Choosing N-representability conditions beyond P, Q and G: 8 electrons in 8 orbitals of the molecule C=C=C1N=N1 with its C2–C3 bond stretched to 2.30 Å

The molecule C₃H₂N₂ (SMILES C=C=C1N=N1, with its heavy atoms numbered from the left), with its C2–C3 bond stretched from 1.27 to 2.30 Å. Its heavy atoms lie in the yz plane. Bond lengths in Å: C1–C2 1.30; C3–N4 1.42. We keep 8 electrons in 8 localized RHF/6-31G orbitals, and freeze the other 26. Filled in the mean field: 1 = σ(C3–N4), 2 = σ(C2–C3), 3 = πy(C1–C2), 4 = px(C2). Empty: 5 = πx*(C2–C3), 6 = σ*(C2–C3), 7 = πy*(C1–C2), 8 = σ*(C3–N4).

H = Σ h_pq E_pq + ½ Σ (pq|rs)(E_pq E_rs − δ_qr E_ps), where E_pq = a_p†a_q + b_p†b_q, and a and b annihilate up and down electrons. Our bounds are for this finite model, defined by these rounded integrals, with h_pq = h_qp, (pq|rs) = (qp|rs) = (rs|pq) and all others zero. Repulsion integrals under 10 were replaced by their mean field. All energies are in millihartree.
h11 = −3087, h22 = −3058, h33 = −2353, h44 = −2540, h55 = −2558, h66 = −2786, h77 = −2157, h88 = −2266, h12 = −113, h13 = 6, h16 = 55, h18 = −250, h26 = −11, h28 = −15, h37 = 353, h45 = 4, h68 = 26, h78 = −23
(11|11) = 707, (11|22) = 385, (11|33) = 149, (11|44) = 208, (11|55) = 434, (11|66) = 261, (11|77) = 157, (11|88) = 643, (22|22) = 568, (22|33) = 234, (22|44) = 319, (22|55) = 461, (22|66) = 436, (22|77) = 254, (22|88) = 427, (33|33) = 459, (33|44) = 376, (33|55) = 205, (33|66) = 379, (33|77) = 470, (33|88) = 155, (44|44) = 470, (44|55) = 284, (44|66) = 475, (44|77) = 403, (44|88) = 219, (55|55) = 483, (55|66) = 345, (55|77) = 218, (55|88) = 458, (66|66) = 636, (66|77) = 428, (66|88) = 283, (77|77) = 505, (77|88) = 164, (88|88) = 634
(12|12) = 23, (15|15) = 16, (16|16) = 10, (18|18) = 175, (24|24) = 21, (25|25) = 62, (26|26) = 103, (28|28) = 41, (34|34) = 13, (36|36) = 15, (37|37) = 143, (45|45) = 73, (46|46) = 33, (47|47) = 14, (56|56) = 20, (58|58) = 25, (67|67) = 27, (68|68) = 12
(11|12) = 39, (11|16) = 30, (11|18) = −49, (11|26) = −81, (11|28) = 54, (11|37) = −28, (11|45) = −85, (11|68) = −19, (22|18) = 109, (22|26) = −90, (22|28) = −32, (22|37) = −62, (22|45) = −56, (22|68) = 24, (33|12) = −11, (33|16) = −20, (33|18) = 20, (33|26) = 68, (33|28) = −10, (33|45) = 81, (44|12) = −11, (44|16) = −23, (44|18) = 34, (44|26) = 71, (44|28) = −13, (44|37) = −92, (44|45) = 91, (44|68) = 10, (55|12) = 15, (55|18) = 78, (55|26) = −85, (55|37) = −45, (55|45) = −72, (55|68) = 11, (66|12) = −17, (66|16) = −31, (66|18) = 58, (66|26) = 82, (66|28) = −25, (66|37) = −130, (66|45) = 69, (66|68) = 18, (77|12) = −13, (77|16) = −23, (77|18) = 23, (77|26) = 81, (77|28) = −11, (77|45) = 89, (88|12) = 27, (88|16) = 28, (88|18) = −16, (88|26) = −96, (88|28) = 34, (88|37) = −31, (88|45) = −90
(12|18) = 15, (12|28) = 27, (12|45) = −10, (12|68) = −11, (15|25) = 15, (15|58) = 17, (16|18) = −15, (16|26) = −16, (16|45) = −13, (18|26) = −35, (18|45) = −17, (18|68) = 18, (24|25) = −25, (24|46) = 13, (24|56) = 18, (25|46) = 10, (25|56) = −27, (25|58) = 18, (26|37) = −31, (26|45) = 67, (27|67) = 12, (28|68) = −18, (34|47) = −12, (36|67) = −19, (37|45) = −25

How cheaply can we bound the energy E of the lowest singlet to within 1.5? The variational 2-RDM (two-electron reduced density matrix) lower bound, or bootstrap, is a semidefinite program. Its unknowns are the one- and two-body moments (expectation values), and it minimizes ⟨H⟩ under conditions that the true state meets. The moments that it finds, the minimizer, need not be those of any state. They can be taken real, and averaged over spin rotations and the changes of orbitals' signs that leave H unchanged. We start with the sum rules ⟨N⟩ = 8, ⟨E_pq N⟩ = 8⟨E_pq⟩ and ⟨S²⟩ = 0, and with ⟨O†O⟩ ≥ 0 for every O that removes two electrons (the P condition), adds two (Q) or moves one (G). At each step we try further conditions, going on to larger ones, up to a limit, if none gains much. We shortlist them by their results, and from that list keep the cheapest that meets the target, or else the cheapest that gains at least half as much as the best.

For orbital 1, say, n1 = E11, m1 = 2 − n1, S1 is its spin, and z1, s1 and d1 project on zero, single and double occupation. A configuration lists the number of electrons in each orbital. The upper bound comes from a trial state, here the lowest singlet eigenvector, at −13453.08. Its main configurations, with their weights rounded down, are 22220000 53.4%, 22211000 18.1%, 21211100 11.9%, 22202000 3.6%, 21220100 3.1%, 22020020 2.2%. Numbers are computed in floating point unless they are called proved. Proved bounds are rounded outwards. Unproved energies and gains can be off by 1 in their last digit, as we round them so that they add up. Working uses the printed numbers, an expectation value given without working uses the unrounded moments, and a 0 may be a small number rounded.

Step 1. P, Q and G give −13474.19, which leaves a gap of 21.11. We show a few of the moments, rounded, in units of 10⁻³. We mostly pick ones that differ a lot from the trial state's, or that a test below depends on.
moment | meaning | trial state | minimizer
z3 | πy(C1–C2) empty | 40 | 47
m2m3 | holes in σ(C2–C3) times holes in πy(C1–C2) | 19 | 66
m3n7 | holes in πy(C1–C2) times electrons in πy*(C1–C2) | 165 | 191
m4n7 | holes in px(C2) times electrons in πy*(C1–C2) | 41 | 84
n5n7 | electrons in πx*(C2–C3) times electrons in πy*(C1–C2) | 39 | 109
S2·S3 | spin correlation of σ(C2–C3) and πy(C1–C2) | −1 | 5
E62E54 | electrons from σ(C2–C3) to σ*(C2–C3) and from px(C2) to πx*(C2–C3) | −420 | −456
Against the trial state, the minimizer changes the terms of H that move no electrons by +7.1. Among the others, it saves most on moving an electron from πy(C1–C2) to πy*(C1–C2) (−4.8), then two electrons from σ(C2–C3) and px(C2) to πx*(C2–C3) and σ*(C2–C3) (−4.6), then a pair from σ(C3–N4) to σ*(C3–N4) (−4.1).
With K = n5 + n6 + n7 + n8 electrons excited, ⟨K(K − 1)⟩/⟨K⟩ would be 1 for double excitations alone. It is 0.97 in the trial state and 1.32 in the minimizer, whose excitations come in larger bunches.

Erdahl's T1 condition is ⟨O†O + OO†⟩ ≥ 0 for any sum O of products of three annihilators. The three-body terms cancel. T2 is like T1, but for products of a creator followed by two annihilators. The negative eigenvalues of the whole T1 matrix, over spin orbitals, add up to −858 in those units, with most weight on products of the orbitals 347 (9%), 256 (8%), 245 (7%) and 345 (6%). Those of T2 add up to −3400, led by 5†37 (3%), 4†26 (3%), 5†45 (2%) and 7†45 (2%).

To find the numbered tests, we scan thousands of simple inequalities at the minimizer, and pick a few that it breaks, favouring short ones with a large estimated gain.

(1) The spin of σ(C2–C3) can couple to πy(C1–C2) only while that holds one electron, and S2·S3 is −¾ in a singlet and ¼ in a triplet. So S2·S3 ≤ ¼ s3.
⟨¼ s3 − S2·S3⟩ = ¼(3) − 5 = −4.25, which is impossible. The trial state gives 2.4. Mixing in 4.25/6.65 ≈ 64% of the trial state would repair it, so alone it can close at most that much of the gap.

(2) An odd number of electrons in πy(C1–C2), px(C2) and πy*(C1–C2) leaves a net spin. With Y = m3 + m4 − n7 − 1 and T = S3 + S4 + S7, Y + 2Tz is odd, so its square is at least 1, and averaging over rotations gives 3Y² + 4T² ≥ 3.
⟨Y²⟩ = ⟨1 − m3 − m4 + 3 n7 + 2 z3 + 2 z4 + 2 d7 + 2 m3m4 − 2 m3n7 − 2 m4n7⟩ = 1000 − 97 − 474 + 3(101) + 2(47) + 2(66) + 2(48) + 2(49) − 2(191) − 2(84) = 602
⟨T²⟩ = ⟨¾ s3 + ¾ s4 + ¾ s7 + 2 S3·S4 + 2 S3·S7 + 2 S4·S7⟩ = ¾(3) + ¾(342) + ¾(4) + 2(−9) + 2(−1) + 2(−1) ≈ 240
⟨3Y² + 4T² − 3⟩ = 3(602) + 4(240) − 3000 = −234, which is impossible. The trial state gives 7.4.

Braces limit O to some orbitals. Three sets in braces give the orbitals for each of O's three factors. Doublet or quartet limits O to that spin. We can ask that a few orbitals have a positive reduced density matrix, with only the electron numbers and spins that the other orbitals can complete. Its higher moments are new unknowns, shared with any other condition on those orbitals.
A condition's cost is its number of Lagrange multipliers: one for an equation or inequality, and r(r + 1)/2 for each spin block with r rows, which makes 6304 for P, Q and G. Its least eigenvalue is that of its matrix at the current minimizer, in the moments' units, with a row for each distinct product of operators. Its gain is the rise in the bound when we add it and solve again. A density matrix has a row for each allowed state. Higher moments are chosen to make the least eigenvalue as large as possible, even where kept conditions share them.
To search for good orbitals for a type of condition, we estimate the gains of many choices, solve with up to three of the most promising, and list the best. Other candidates may just take the orbitals of a numbered test. In all we solve with 12 conditions, and list 8.
condition | cost | least eigenvalue | gain
(1) alone | 1 | – | 0.12
density matrix of {2,3} | 15 | −2.3 | 0.12
density matrix of {3,4,7} | 105 | −0.70 | 1.50
T1 on {2,4,5,6} | 220 | −21 | 2.57
density matrices of {1,2,8}, {2,4,6} and {3,5,7} | 315 | −1.1 | 4.20
T2 on {2,3,4,5,7}†{3}{3,5,7} | 380 | −17 | 1.74
quartet T2 on {1,2,4,6,8}†{2,5,6}{4,5,6} | 465 | −17 | 3.02
quartet T2 on {1,2,4,5,6} | 1275 | −20 | 5.43
We keep the density matrices of {1,2,8}, {2,4,6} and {3,5,7}, and the gap falls to 16.91.

Step 2.
moment | meaning | trial state | minimizer
m2m3 | holes in σ(C2–C3) times holes in πy(C1–C2) | 19 | 67
m2n7 | holes in σ(C2–C3) times electrons in πy*(C1–C2) | 19 | 52
m3n7 | holes in πy(C1–C2) times electrons in πy*(C1–C2) | 165 | 185
E54 | an electron from px(C2) to πx*(C2–C3) | −400 | −391
E62² | a pair from σ(C2–C3) to σ*(C2–C3) | −204 | −240
⟨K(K − 1)⟩/⟨K⟩ is 1.25, against 0.97 in the trial state.

The negative eigenvalues of T1 add up to −667, led by 158 (7%), 245 (7%), 246 (6%) and 367 (6%). Those of T2 add up to −2791, led by 5†46 (3%), 5†45 (2%), 2†37 (2%) and 4†18 (2%).

(3) This tests the amplitude for moving two electrons from πy(C1–C2) and σ*(C2–C3) to σ(C2–C3) and πy*(C1–C2) with the T2 operators u = E23a7, v = E67a3 and w = E67a7, writing (u,v) for ⟨u†v + vu†⟩.
(u,u) = ⟨m3 − ½ m2m3 + ½ m2n7 − ½ m3n7 − 2 S2·S3⟩ = 97 − ½(67) + ½(52) − ½(185) − 2(−2) = 1
(v,v) = ⟨n7 + ½ m3n6 − ½ m3n7 − ½ n6n7 − 2 S6·S7⟩ = 98 + ½(47) − ½(185) − ½(37) − 2(−2) = 14.5
(w,w) = ⟨½ n6 + d7 − ½ n6n7⟩ = ½(245) + 45 − ½(37) = 149
(u,v) = ⟨−½ E63E32 − ½ E72E67⟩ = −½(13) − ½(−32) = 9.5
(u,w) = ⟨½ E23E76⟩ = ½(65) = 32.5
(v,w) = ⟨½ E73n7 − ½ E73n6 − ½ E63E76⟩ = ½(3) − ½(29) − ½(39) = −32.5
For O = 3u − 2v − w, (O,O) = 9(1) + 4(14.5) + 149 − 12(9.5) − 6(32.5) + 4(−32.5) = −223, which is impossible. The trial state gives 42.

The Brillouin conditions are ⟨[H, E_pq]⟩ = 0, which holds in any eigenstate.
We solve with 12 conditions, and list 8.
condition | cost | least eigenvalue | gain
(3) with any coefficients | 6 | −16 | 0.42
Brillouin conditions | 28 | – | 0.03
density matrices of {2,3,7}, {2,4,5} and {4,5,6} | 315 | −1.3 | 2.73
T1 on {1,2,5,6,8} | 875 | −7.0 | 2.89
density matrix of {2,4,5,6} | 945 | −0.51 | 3.39
quartet T2 on {2,4,5}†{1,4,5,6,8}{2,4,5,6,8} | 1035 | −17 | 3.05
T2 on {2,4,5,6}†{2,6}{4,5,6} | 1200 | −18 | 1.85
quartet T2 on {1,2,4,5,6} | 1275 | −17 | 3.15
We keep the density matrices of {2,3,7}, {2,4,5} and {4,5,6}, and the gap falls to 14.18.

Step 3.
moment | meaning | trial state | minimizer
m1m3 | holes in σ(C3–N4) times holes in πy(C1–C2) | 3 | 29
m4n7 | holes in px(C2) times electrons in πy*(C1–C2) | 41 | 63
n5n7 | electrons in πx*(C2–C3) times electrons in πy*(C1–C2) | 39 | 69
E81² | a pair from σ(C3–N4) to σ*(C3–N4) | −191 | −211
E72E67 | electrons from σ(C2–C3) to πy*(C1–C2) and from πy*(C1–C2) to σ*(C2–C3) | −15 | −30
⟨K(K − 1)⟩/⟨K⟩ is 1.20, against 0.97 in the trial state.

The negative eigenvalues of T1 add up to −509, led by 158 (9%), 347 (7%), 246 (6%) and 256 (5%). Those of T2 add up to −2234, led by 4†18 (2%), 5†26 (2%), 5†45 (2%) and 6†56 (2%).

(4) An odd number of electrons in πy(C1–C2), px(C2) and πy*(C1–C2) leaves a net spin. With Y = m3 + m4 − n7 − 1 and T = S3 + S4 + S7 + 2 S8, Y + 2Tz is odd, so 3Y² + 4T² ≥ 3.
⟨Y²⟩ = ⟨1 − m3 − m4 + 3 n7 + 2 z3 + 2 z4 + 2 d7 + 2 m3m4 − 2 m3n7 − 2 m4n7⟩ = 644
⟨T²⟩ = ⟨¾ s3 + ¾ s4 + ¾ s7 + 3 s8 + 2 S3·S4 + 2 S3·S7 + 4 S3·S8 + 2 S4·S7 + 4 S4·S8 + 4 S7·S8⟩ = 250
⟨3Y² + 4T² − 3⟩ = 3(644) + 4(250) − 3000 = −68, which is impossible. The trial state gives 47. So alone it can close at most 68/115 ≈ 59% of the gap.

(5) This tests the amplitude for moving an electron from σ(C2–C3) to σ*(C2–C3) with the T2 operators u = E27a3, v = E67a3, w = E63a7 and x = E67a7.
(u,u) = ⟨m3 − ½ m2m3 + ½ m2n7 − ½ m3n7 − 2 S2·S7⟩ = 5
(v,v) = ⟨n7 + ½ m3n6 − ½ m3n7 − ½ n6n7 − 2 S6·S7⟩ = 4
(w,w) = ⟨n7 + ½ m3n6 − ½ m3n7 − ½ n6n7 − 2 S3·S6⟩ = 2
(x,x) = ⟨½ n6 + d7 − ½ n6n7⟩ = 147
(u,v) = ⟨½ E62m3 + E72E67⟩ = −15
(u,w) = ⟨−½ E63E32 − ½ E72E67⟩ = 8
(u,x) = ⟨−½ E23E76 − ½ E73E26⟩ = 5
(v,w) = ⟨−½ n7 − ¼ m3n6 + ¼ m3n7 + ¼ n6n7 + S3·S6 − S3·S7 + S6·S7⟩ = 2
(v,x) = ⟨½ E73n7 − ½ E73n6 − ½ E63E76⟩ = −28
(w,x) = ⟨½ E73n7 + ½ E63E76⟩ = 17
For O = 5u + 5v − 2w + x, (O,O) = 25(5) + 25(4) + 4(2) + 147 + 50(−15) − 20(8) + 10(5) − 20(2) + 10(−28) − 4(17) = −868, which is impossible. The trial state gives 176.

We solve with 14 conditions, and list 10.
condition | cost | least eigenvalue | gain
(4) alone | 1 | – | 0.07
(5) with any coefficients | 10 | −17 | 0.24
T1 on {1,2,5,8} | 220 | −6.6 | 0.95
density matrices of {1,2,5}, {1,6,8}, {2,6,7} and {3,6,7} | 420 | −0.70 | 1.23
density matrix of {2,3,6,7} | 945 | −0.26 | 1.29
density matrix of {1,2,6,8} | 945 | −0.16 | 3.89
density matrix of {2,4,5,6} | 945 | −0.29 | 1.83
density matrix of {3,4,7,8} | 945 | −0.09 | 0.47
quartet T2 on {1,2,5,6,8} | 1275 | −5.8 | 1.81
quartet T2 on {1,2,4,6,8}†{2,5,6,8}{4,5,6,8} | 1275 | −8.4 | 1.00
We keep the density matrix of {1,2,6,8}, and the gap falls to 10.29.

Step 4. The unit is now 10⁻⁴.
moment | meaning | trial state | minimizer
m1m3 | holes in σ(C3–N4) times holes in πy(C1–C2) | 28 | 330
m3n7 | holes in πy(C1–C2) times electrons in πy*(C1–C2) | 1646 | 1829
S4·S7 | spin correlation of px(C2) and πy*(C1–C2) | −2 | −60
E62 | an electron from σ(C2–C3) to σ*(C2–C3) | 3451 | 3483
E72E67 | electrons from σ(C2–C3) to πy*(C1–C2) and from πy*(C1–C2) to σ*(C2–C3) | −145 | −294
Against the trial state, the minimizer changes the terms of H that move no electrons by +15.1. Among the others, it saves most on moving an electron from σ(C2–C3) to σ*(C2–C3) (−4.1), then an electron from px(C2) to πx*(C2–C3) (−3.7), then an electron from πy(C1–C2) to πy*(C1–C2) (−3.1).
⟨K(K − 1)⟩/⟨K⟩ is 1.17, against 0.97 in the trial state.

The negative eigenvalues of T1 add up to −4882, led by 347 (8%), 158 (8%), 256 (5%) and 178 (5%). Those of T2 add up to −20947, led by 4†18 (2%), 5†45 (2%), 4†25 (2%) and 5†46 (2%).

(6) This tests the amplitude for moving an electron from πy(C1–C2) to πy*(C1–C2) with the T2 operators u = E67a3, v = E23a7 and w = E67a7.
(u,u) = ⟨n7 + ½ m3n6 − ½ m3n7 − ½ n6n7 − 2 S6·S7⟩ = 66
(v,v) = ⟨m3 − ½ m2m3 + ½ m2n7 − ½ m3n7 − 2 S2·S3⟩ = 138
(w,w) = ⟨½ n6 + d7 − ½ n6n7⟩ = 1470
(u,v) = ⟨−½ E63E32 − ½ E72E67⟩ = 83
(u,w) = ⟨½ E73n7 − ½ E73n6 − ½ E63E76⟩ = −291
(v,w) = ⟨½ E23E76⟩ = 301
For O = 6u − 5v + 2w, (O,O) = 36(66) + 25(138) + 4(1470) − 60(83) + 24(−291) − 20(301) = −6278, which is impossible. The trial state gives 2142.

We solve with 14 conditions, and list 11.
condition | cost | least eigenvalue | gain
(6) with any coefficients | 6 | −97 | 0.16
density matrices of {1,2,5}, {2,5,8}, {2,6,7} and {3,6,7} | 420 | −6.8 | 0.70
T1 on {1,2,4,5,6} | 875 | −119 | 1.38
density matrix of {2,3,6,7} | 945 | −2.6 | 1.22
density matrix of {2,4,5,6} | 945 | −3.0 | 2.17
quartet T2 on {2,4,5,6,8}†{1,4,5,6}{2,4,5,6} | 1275 | −94 | 1.23
quartet T2 on {2,4,5,6,8} | 1275 | −89 | 1.11
density matrices of {2,3,6,7} and {2,4,5,6} | 1890 | −3.0 | 3.08
T1 on {1,2,4}{2,5,6,8}{1,4,5,6,8} | 2020 | −103 | 2.56
T1 on {1,2,4,5,6,8} | 2695 | −132 | 3.36
T2 on {2,4,5,6,8}†{2,4,5,6}{2,4,5,6} | 3705 | −139 | 1.39
We keep the density matrix of {2,4,5,6}, and the gap falls to 8.12.

Step 5.
moment | meaning | trial state | minimizer
m1m3 | holes in σ(C3–N4) times holes in πy(C1–C2) | 28 | 253
m1n7 | holes in σ(C3–N4) times electrons in πy*(C1–C2) | 29 | 227
n5n7 | electrons in πx*(C2–C3) times electrons in πy*(C1–C2) | 393 | 699
E73 | an electron from πy(C1–C2) to πy*(C1–C2) | −118 | −135
E62E54 | electrons from σ(C2–C3) to σ*(C2–C3) and from px(C2) to πx*(C2–C3) | −4196 | −4517

The negative eigenvalues of T1 add up to −4201, led by 158 (8%), 347 (7%), 178 (5%) and 357 (5%). Those of T2 add up to −17263, led by 5†45 (2%), 4†18 (2%), 5†37 (2%) and 7†37 (2%).

Occupation probabilities are only the diagonal of a density matrix: each pattern of up and down electrons on the orbitals gets a nonnegative probability.
We solve with 16 conditions, and list 10.
condition | cost | least eigenvalue | gain
occupation probabilities of {1,2,5,8} | 136 | 0.16 | 0.00
density matrices of {1,2,5}, {2,5,8}, {3,6,7} and {6,7,8} | 420 | −3.9 | 0.80
T1 on {1,2,6}{2,4,5}{5,6,8} | 1099 | −83 | 1.15
T1 on {1,2,4,5,6,8} | 2695 | −94 | 1.80
quartet T2 on {3,4,5,6,7}†{3,4,5,6,7}{4,5,6,7,8} | 2850 | −70 | 0.40
T2 on {1,2,3,4,5,6,7}†{3,7}{4,5,7} | 3633 | −80 | 0.30
T1 on {1,2,4,5,6,7,8} | 6958 | −97 | 2.16
T2 on {2,4,6,7,8}†{7,8}{1,2,3,4,5,7} | 8210 | −44 | 0.46
all of T1 | 15792 | −107 | 3.22
quartet T2 | 25200 | −116 | 2.74
We keep T1 on {1,2,4,5,6,8}, and the gap falls to 6.32.

Step 6.
moment | meaning | trial state | minimizer
m1m3 | holes in σ(C3–N4) times holes in πy(C1–C2) | 28 | 221
m1n7 | holes in σ(C3–N4) times electrons in πy*(C1–C2) | 29 | 200
m3n7 | holes in πy(C1–C2) times electrons in πy*(C1–C2) | 1646 | 1793
E62E54 | electrons from σ(C2–C3) to σ*(C2–C3) and from px(C2) to πx*(C2–C3) | −4196 | −4500
E72E67 | electrons from σ(C2–C3) to πy*(C1–C2) and from πy*(C1–C2) to σ*(C2–C3) | −145 | −249

The negative eigenvalues of T1 add up to −2596, led by 357 (9%), 347 (9%), 237 (6%) and 178 (5%). Those of T2 add up to −11727, led by 6†37 (3%), 5†37 (3%), 7†37 (3%) and 4†37 (3%).

(7) This tests the amplitude for moving an electron from σ(C2–C3) to σ*(C2–C3) with the T2 operators u = E67a3, v = E27a3, w = E23a3 and x = E67a7.
(u,u) = ⟨n7 + ½ m3n6 − ½ m3n7 − ½ n6n7 − 2 S6·S7⟩ = 72
(v,v) = ⟨m3 − ½ m2m3 + ½ m2n7 − ½ m3n7 − 2 S2·S7⟩ = 47
(w,w) = ⟨½ m2 + z3 − ½ m2m3⟩ = 1300
(x,x) = ⟨½ n6 + d7 − ½ n6n7⟩ = 1492
(u,v) = ⟨½ E62m3 + E72E67⟩ = −91
(u,w) = ⟨½ E23E76⟩ = 288
(u,x) = ⟨½ E73n7 − ½ E73n6 − ½ E63E76⟩ = −295
(v,w) = ⟨−½ E73m3 + ½ E72E23⟩ = −136
(v,x) = ⟨−½ E23E76 − ½ E73E26⟩ = 46
(w,x) = 0
For O = 6u + 3v − w + x, (O,O) = 36(72) + 9(47) + 1300 + 1492 + 36(−91) − 12(288) + 12(−295) − 6(−136) + 6(46) − 2(0) = −3373, which is impossible. The trial state gives 1163.

We solve with 8 conditions, and list 6.
condition | cost | least eigenvalue | gain
(7) with any coefficients | 10 | −72 | 0.09
occupation probabilities of {2,3,6,7} | 136 | 0.13 | 0.00
density matrices of {2,7,8}, {3,6,7}, {3,7,8} and {6,7,8} | 420 | −4.4 | 0.55
density matrix of {2,3,6,7} | 945 | −1.7 | 0.89
all of T1 | 15792 | −86 | 1.42
quartet T2 | 25200 | −90 | 1.36
We keep the density matrix of {2,3,6,7}, and the gap falls to 5.43.

Step 7.
moment | meaning | trial state | minimizer
m1m3 | holes in σ(C3–N4) times holes in πy(C1–C2) | 28 | 226
m1n7 | holes in σ(C3–N4) times electrons in πy*(C1–C2) | 29 | 202
S3·S4 | spin correlation of πy(C1–C2) and px(C2) | −14 | −57
E62E54 | electrons from σ(C2–C3) to σ*(C2–C3) and from px(C2) to πx*(C2–C3) | −4196 | −4497
E73E54 | electrons from πy(C1–C2) to πy*(C1–C2) and from px(C2) to πx*(C2–C3) | 550 | 950
Against the trial state, the minimizer changes the terms of H that move no electrons by +9.0. Among the others, it saves most on moving two electrons from σ(C2–C3) and px(C2) to πx*(C2–C3) and σ*(C2–C3) (−3.6), then two electrons from πy(C1–C2) and px(C2) to πx*(C2–C3) and πy*(C1–C2) (−2.0), then an electron from πy(C1–C2) to πy*(C1–C2) (−1.7).

The negative eigenvalues of T1 add up to −2173, led by 347 (11%), 357 (9%), 178 (8%) and 237 (5%). Those of T2 add up to −9785, led by 5†37 (3%), 4†37 (3%), 7†57 (2%) and 5†45 (2%).

We solve with 9 conditions, and list 6.
condition | cost | least eigenvalue | gain
Brillouin conditions | 28 | – | 0.06
occupation probabilities of {3,6,7,8} | 136 | 0.19 | 0.00
density matrix of {1,3,7,8} | 945 | −0.79 | 0.45
quartet T2 on {3,4,6,7,8}†{1,3,4,5,6,7,8}{2,3,4,5,6,7,8} | 9870 | −63 | 0.40
all of T1 | 15792 | −90 | 0.87
T2 on {1,2,3,4,5,6,7,8}†{3,7,8}{1,2,3,4,5,6,7,8} | 59268 | −112 | 0.97
We keep all of T1, and the gap falls to 4.56.

Step 8.
moment | meaning | trial state | minimizer
m1m3 | holes in σ(C3–N4) times holes in πy(C1–C2) | 28 | 131
m1n7 | holes in σ(C3–N4) times electrons in πy*(C1–C2) | 29 | 136
S6·S7 | spin correlation of σ*(C2–C3) and πy*(C1–C2) | −12 | −36
E62E54 | electrons from σ(C2–C3) to σ*(C2–C3) and from px(C2) to πx*(C2–C3) | −4196 | −4487
E73E54 | electrons from πy(C1–C2) to πy*(C1–C2) and from px(C2) to πx*(C2–C3) | 550 | 900

The negative eigenvalues of T2 add up to −1548, led by 7†37 (7%), 5†45 (4%), 3†37 (3%) and 7†77 (2%).

We solve with 6 conditions, and list 5.
condition | cost | least eigenvalue | gain
Brillouin conditions | 28 | – | 0.01
density matrices of {1,2,3}, {1,2,4}, {1,2,5} and {1,2,7} | 420 | 0.32 | 0.00
density matrix of {3,4,6,7} | 945 | −0.16 | 0.32
quartet T2 | 25200 | −13 | 0.27
T2 on {1,2,3,4,5,6,7,8}†{3,7,8}{1,2,3,4,5,6,7,8} | 59268 | −72 | 0.53
We keep the density matrix of {3,4,6,7}, and the gap falls to 4.24.

We stop here, at our limit of eight steps.

T2′ extends T2 by letting each of its two squares add its own single annihilators, on any of the same orbitals, to O.
These eight additions cost 22897, and fall short of the target. Leaving out each addition in turn would lose 0.00, 0.00, 0.67, 0.42, 0.00, 0.23, 0.62 and 0.32. For comparison, P, Q and G would leave 6.27 with all of T1 at a cost of 15792, or 1.65 with all of T2′ at a cost of 164856.

For the conditions that we kept, the Lagrange multipliers write H as a constant plus terms with nonnegative expectation values (a sum-of-squares certificate, too long to print). Rounding them and the trial state, checking in exact arithmetic and rounding the result outwards proves −13457.33 ≤ E ≤ −13453.08.
Evaluating the certificate in the trial state shows where the remaining gap is, rounded so as to add up: 0.15 in P, 0.18 in Q, 1.96 in G, 0.03 in the density matrices of {1,2,8}, {2,4,6} and {3,5,7}, 0.01 in the density matrices of {2,3,7}, {2,4,5} and {4,5,6}, 0.27 in the density matrix of {1,2,6,8}, 0.44 in the density matrix of {2,4,5,6}, 0.17 in the density matrix of {2,3,6,7}, 0.93 in all of T1 and 0.10 in the density matrix of {3,4,6,7}. The other condition has under 0.01.